Torsional levels of fluoro(ethyl)silane

Let φ be the F–Si–C–C dihedral angle of fluoro(ethyl)silane (SMILES CC[SiH2]F). In cm⁻¹, on 2π-periodic functions,

H = −(d/dφ)F(d/dφ) + V, F = 1.37 + 0.16 cos φ + 0.07 cos 2φ,
V = 343 + 12 cos φ + 37 cos 2φ + 324 cos 3φ + 11 cos 4φ.

V was fitted to MP2/def2-TZVP energies along a relaxed scan (rms error 2 cm⁻¹), and F to the inverse reduced moment of inertia; the rounded numbers define H. Let E₀ < E₁ < … be the levels whose states are even in φ. Bound the ground level E₀ and the spacings above it, and find what they prove about the shape of fluoro(ethyl)silane. All claims are about this model, not about experiment.

Bounds, including derived ones, the tabulated min U and any figure marked "at least" or "at most", are rounded outwards (lower ones down, upper ones up). Percentages come from the printed numbers.

Between 0° and 180°, V peaks at 0° (727.0) and 120° (637.0). The well at 61° has V = 0.785 and V″ = 3065.98, so its harmonic quantum is √(2·1.41193·3065.98) = 93.048 and its harmonic ground level 47.309. The well at 180° has V = 55.000 and V″ = 2604.00, so its harmonic quantum is √(2·1.28000·2604.00) = 81.647 and its harmonic ground level 95.824.

For any S(φ), Barta's inequality with exp S gives E₀ ≥ min U, where U = V − (FS′)′ − FS′². A cosine series S makes U a polynomial in cos φ, whose minimum is checked by Sturm's theorem.

S = 9 cos φ − 4.5 cos 2φ gives U ≈ 239.9 + 124.5 cos φ + 65.0 cos 2φ + 221.1 cos 3φ + 60.2 cos 4φ + 0.4 cos 5φ + 1.4 cos 6φ, with the minima 20.1 at 60° and 20.4 at 180°.

S = 3.476 cos φ − 2.007 cos 2φ − 2.89 cos 3φ gives a U with the minima 45.16 at 54°, 45.17 at 69° and 74 at 180°.

S = 6.465 cos φ − 3.9883 cos 2φ − 2.08 cos 3φ − 0.24 cos 4φ gives a U with the minima 45.35 at 54°, 45.35 at 68° and 45.35 at 180°.

cosines in S | best min U found | distance to the upper bound 46.501764, relative to the zero-point energy 45.7 | time
1 | 0.7 | 100% | 70 ms
2 | 20.0 | 58% | 90 ms
3 | 45.1 | 3.1% | 100 ms
4 | 45.3 | 2.6% | 200 ms
6 | 46.404 | 0.21% | 300 ms
8 | 46.487 | 0.032% | 500 ms
12 | 46.5006 | 0.0025% | 1.8 s

Excited levels need another argument. Keep cos mφ for m ≤ M. Within the omitted waves H ≥ 1.25m², and only the first 4 of them couple back, so a finite matrix bounds every level from below. That floor passes E₁ only from m ≈ √(95.07/1.25) = 8.7. The upper ends are Ritz values, and the results after this table use M = 32. Rows that would repeat the one above are left out.

M | E₀ | E₁ | time
4 | [−70, 111] | [−36, 146] | 5 ms
8 | [−6, 58] | [29, 103] | 8 ms
12 | [45.4, 47.0] | [89.4, 95.7] | 10 ms
16 | [46.452, 46.537] | [95.037, 95.086] | 10 ms
20 | [46.5012, 46.5024] | [95.06550, 95.06602] | 20 ms
24 | [46.501762, 46.501766] | [95.065733, 95.065737] | 20 ms
28 | [46.501763, 46.501764] | [95.065734, 95.065735] | 20 ms

In this table Barta's bound with 4 cosines is passed at M = 12. The lowest harmonic level, 47.309, is too high by at least 0.80.

With E₁ in [95.065734, 95.065735], the spacing E₁ − E₀ is 48.563 to 48.564. The same truncation works in the other sector, where the bounds are subtracted before rounding. Among sin mφ, the lowest level is at most 1×10⁻⁹ above E₀. E₀ is about 590.5 below the lowest peak, at 120°.

Which levels belong to the well at 180°? A Ritz vector's residual, over the certified distance to the neighbouring levels, bounds the error in any probability (Davis–Kahan), here by 5×10⁻⁶. The weights from 120° to 180°, with its symmetric images, are:

level | energy | weight
E₀ | [46.501763, 46.501764] | ≤ 0.001
E₁ | [95.065734, 95.065735] | ≥ 0.999

So E₁ is the first of these levels to lie mostly in that range, and it is below the well's rim, 637.0. That conformer of fluoro(ethyl)silane is 48.563 to 48.564 cm⁻¹ above the ground level. Against the well at 61°, the minima alone would say 54.22, and the harmonic levels 48.52.

Gaps and ratios use the printed bounds unless stated. Intermediate decimals and uncertified values are each rounded from full precision, but the harmonic levels and the differences between wells use the printed ones.